Exactly solvable pieces for the spin-1/2 Heisenberg model on the kagome lattice with bonds across the hexagons, J = (1, 1/4)

Spins 1/2 sit on the infinite kagome lattice with bonds across the hexagons. Its 2D cell has three sites (A1 to A3), and A2(0,1) is A2 shifted by (0,1) cells. Each cell's nine bonds form two symmetry classes:
class 1, J₁ = 1: A1–A2, A1–A2(0,1), A1–A3, A1–A3(−1,1), A2–A3, A2–A3(−1,0) (making a connected net)
class 2, J₂ = 1/4: A1–A1(1,0), A2–A2(1,−1), A3–A3(0,1) (diameters of the hexagons, making chains)
H = Σ J Sᵢ·Sⱼ counts each bond once, with ħ = 1. Bound the ground-state energy per site, e.

Decimal bounds are rounded outwards (lower ones down, upper ones up). Gaps and percentages come from the printed numbers.

Let cₖ be the mean of ⟨S·S⟩ over class k. The classes have 2 and 1 bonds per site, so e = 2c₁ + (1/4)c₂. An operator inequality on a small piece, averaged over its symmetry copies, constrains c₁ and c₂ in any state. Minimizing e under such constraints gives a lower bound. A piece's sites are numbered as listed, and a sum of spins shares its letter with its quantum number.

Single bonds allow −3/4 ≤ c₁, c₂ ≤ 1/4, so e ≥ −27/16, with the optimum c = (−3/4, −3/4).

Stars.
(a) On the four-arm star {A1, A2, A3, A2(0,1), A3(−1,1)}, K = S₂+S₃+S₄+S₅ and T = S₁+K give S₁·K = (1/2)T(T+1) − (1/2)K(K+1) − 3/8, with minimum −3/2 at (K, T) = (2, 3/2) (next −1 at (1, 1/2), then 0 at (0, 1/2)). Its four bonds of class 1 give 4c₁ ≥ −3/2, which the last optimum's −3 violates.
(b) On the six-arm star {A1, A2, A3, A1(1,0), A1(−1,0), A2(0,1), A3(−1,1)}, K = S₂+…+S₇ and T = S₁+K give S₁·K = (1/2)T(T+1) − (1/2)K(K+1) − 3/8, with minimum −2 at (K, T) = (3, 5/2) (next −3/2 at (2, 3/2), then −1 at (1, 1/2)). Its bonds 1–2, 1–3, 1–6, 1–7 (class 1) and 1–4, 1–5 (class 2) give 4c₁ + 2c₂ ≥ −2, which the last optimum's −9/2 violates.
By (a) and (b), e = (3/8)(4c₁) + (1/8)(4c₁ + 2c₂) ≥ −9/16 − 1/4 = −13/16, now at c = (−3/8, −1/4).

Simplices.
(c) On the triangle {A1, A2, A3}, T = S₁+S₂+S₃ gives S₁·S₂ + S₁·S₃ + S₂·S₃ = (1/2)T(T+1) − 9/8, with minimum −3/4 at T = 1/2 (next 3/4 at 3/2). Its three bonds of class 1 give 3c₁ ≥ −3/4, which the last optimum's −9/8 violates.
By (b) and (c), e = (1/8)(4c₁ + 2c₂) + (1/2)(3c₁) ≥ −1/4 − 3/8 = −5/8, now at c = (−1/4, −1/2).

Complete multipartite pieces.
(d) On the square {A1, A2(1,0), A3, A1(1,0)} (opposite corners first), K = S₁+S₂, L = S₃+S₄ and T = K+L give K·L = (1/2)T(T+1) − (1/2)L(L+1) − (1/2)K(K+1), with minimum −2 at (K, L, T) = (1, 1, 0) (next −1 at (1, 1, 1)). Its bonds 1–3, 2–3, 2–4 (class 1) and 1–4 (class 2) give 3c₁ + c₂ ≥ −2, which the last optimum's −5/4 satisfies.
They gain nothing, as c = (−1/4, −1/2) still satisfies all 3 inequalities kept for these pieces. The others are 2c₁ + 2c₂ ≥ −2, from equal weights on the square {A1, A2(1,0), A1(1,0), A2(0,1)} (opposite corners first); and 4c₁ + 2c₂ ≥ −5/2, from equal weights on the complete bipartite graph of 2 + 3 sites {A1, A2(1,0), A3, A1(1,0), A2(0,1)}.

Pieces with weighted inner bonds.
(e) On the 7-site piece {A1, A1(1,0), A1(−1,0), A2, A3, A2(0,1), A3(−1,1)}, K = S₄+S₅, L = S₆+S₇, M = S₂+S₃+K+L and T = S₁+M give 2S₁·M + S₆·S₇ + S₄·S₅ = T(T+1) − M(M+1) + (1/2)L(L+1) + (1/2)K(K+1) − 9/4, with minimum −7/2 at (K, L, M, T) = (0, 0, 1, 1/2), (0, 1, 2, 3/2) and (1, 1, 3, 5/2) (next −5/2 at (0, 1, 1, 1/2) and (1, 1, 2, 3/2)), up to swapping like groups of sites. Its bonds 1–4, 1–5, 1–6, 1–7, 4–5, 6–7 (class 1) and 1–2, 1–3 (class 2), counted with their weights, give 10c₁ + 4c₂ ≥ −7/2, which the last optimum's −9/2 violates.
By (c) and (e), e = (11/24)(3c₁) + (1/16)(10c₁ + 4c₂) ≥ −11/32 − 7/32 = −9/16, now at c = (−1/4, −1/4).

Trial states give upper bounds.
Point the spins in a plane, with A1 at 0°, A2 at 120°, A3 at 240°, and turn them by 240° and 120° per cell along the two axes. Then c₁ = (1/4)cos 120° and c₂ = (1/4)cos 120°, so e ≤ −9/32 = −0.28125.
Put A3 down and A1 and A2 up, reversing with each step along the second axis. Then 4 of 6 and 2 of 3 bonds are antiparallel, so c = (−1/12, −1/12) and e ≤ −3/16 = −0.1875.
On each antiparallel bond of class 1, with i up and j down, now apply exp(−2iθ SˣᵢSʸⱼ), and write s = sin θ, u = cos θ. These gates commute, and a partner of spin S shortens a site's mean spin by u^(2S). Summing 2S over a site's partners gives m = 2 (A1) and 3 (A2, A3). With g = uᵐ⁻¹, a gated bond's ⟨S·S⟩ is multiplied by gᵢgⱼ + s(gᵢ + gⱼ), and any other's by u^(2S) for each partner that its ends don't share:
  c₁ = −(1/12)u⁴ − (1/12)su − (1/4)su²
  c₂ = (1/12)u⁴ − (1/6)u⁶
At s = 0.46, c ≈ (−0.1765, −0.0299) and e ≤ −0.3604.
Or isolate the bonds {A1, A2(0,1)}, {A2, A3} and {A1(0,1), A3(0,1)}, repeated by (1,0) and (1,−2). Rotation-averaged ground states make all other bonds vanish. So e ≤ (−3 × 3/4)/6 = −3/8 = −0.375.

Each row keeps the pieces above it, except in the last column. Gaps run from the exact fractions above to the −3/8 of the product of pieces, relative to its magnitude.
pieces added | inequalities kept for these pieces (the strongest for each left side) | e ≥ | gap | e ≥ from these and single bonds
single bonds | 4 | −1.6875 | 350% | −1.6875
stars | 6 | −0.8125 | 117% | −0.8125
simplices | 1 | −0.6250 | 67% | −0.6875
complete multipartite pieces | 3 | −0.6250 | 67% | −1.4375
pieces with weighted inner bonds | 8 | −0.5625 | 50% | −0.5625
The last column also rests on:
  6c₁ ≥ −3/2, from weights 1 (1–2, 1–3, 1–4, 1–5, 2–3, 4–5) on the bow tie {A1, A2, A3, A2(0,1), A3(−1,1)}
  for simplices, e = (1/4)c₂ + (2/3)(3c₁) ≥ −3/16 − 1/2 = −11/16
  for complete multipartite pieces, e = (5/4)c₁ + (1/4)(3c₁ + c₂) ≥ −15/16 − 1/2 = −23/16
  for pieces with weighted inner bonds, e = (11/48)(6c₁) + (1/16)(10c₁ + 4c₂) ≥ −11/32 − 7/32 = −9/16
Of the inequalities kept in all rows together, ten aren't printed above, as no bound in the table needs them.

So −0.5625 ≤ e ≤ −0.3750. The product of pieces, with c = (−3/16, 0), leaves slack 3/16 in (c) and 13/8 in (e). Multiplied by 11/24 and 1/16, that is 46% and 54% of the gap of 3/16. With e ≤ −3/8, single bonds and the lettered inequalities force −0.250 ≤ c₁ ≤ −0.113; c₂ ≥ −0.591.

Varying J₂ alone also uses:
  2c₂ ≥ −1, from equal weights on the two-arm star {A1, A1(1,0), A1(−1,0)}
The bound is then a broken line:
J₂ | optimal c | e ≥
0 to 4/5 | (−1/4, −1/4) | −1/2 − (1/4)J₂
4/5 to 2 | (−3/20, −1/2) | −3/10 − (1/2)J₂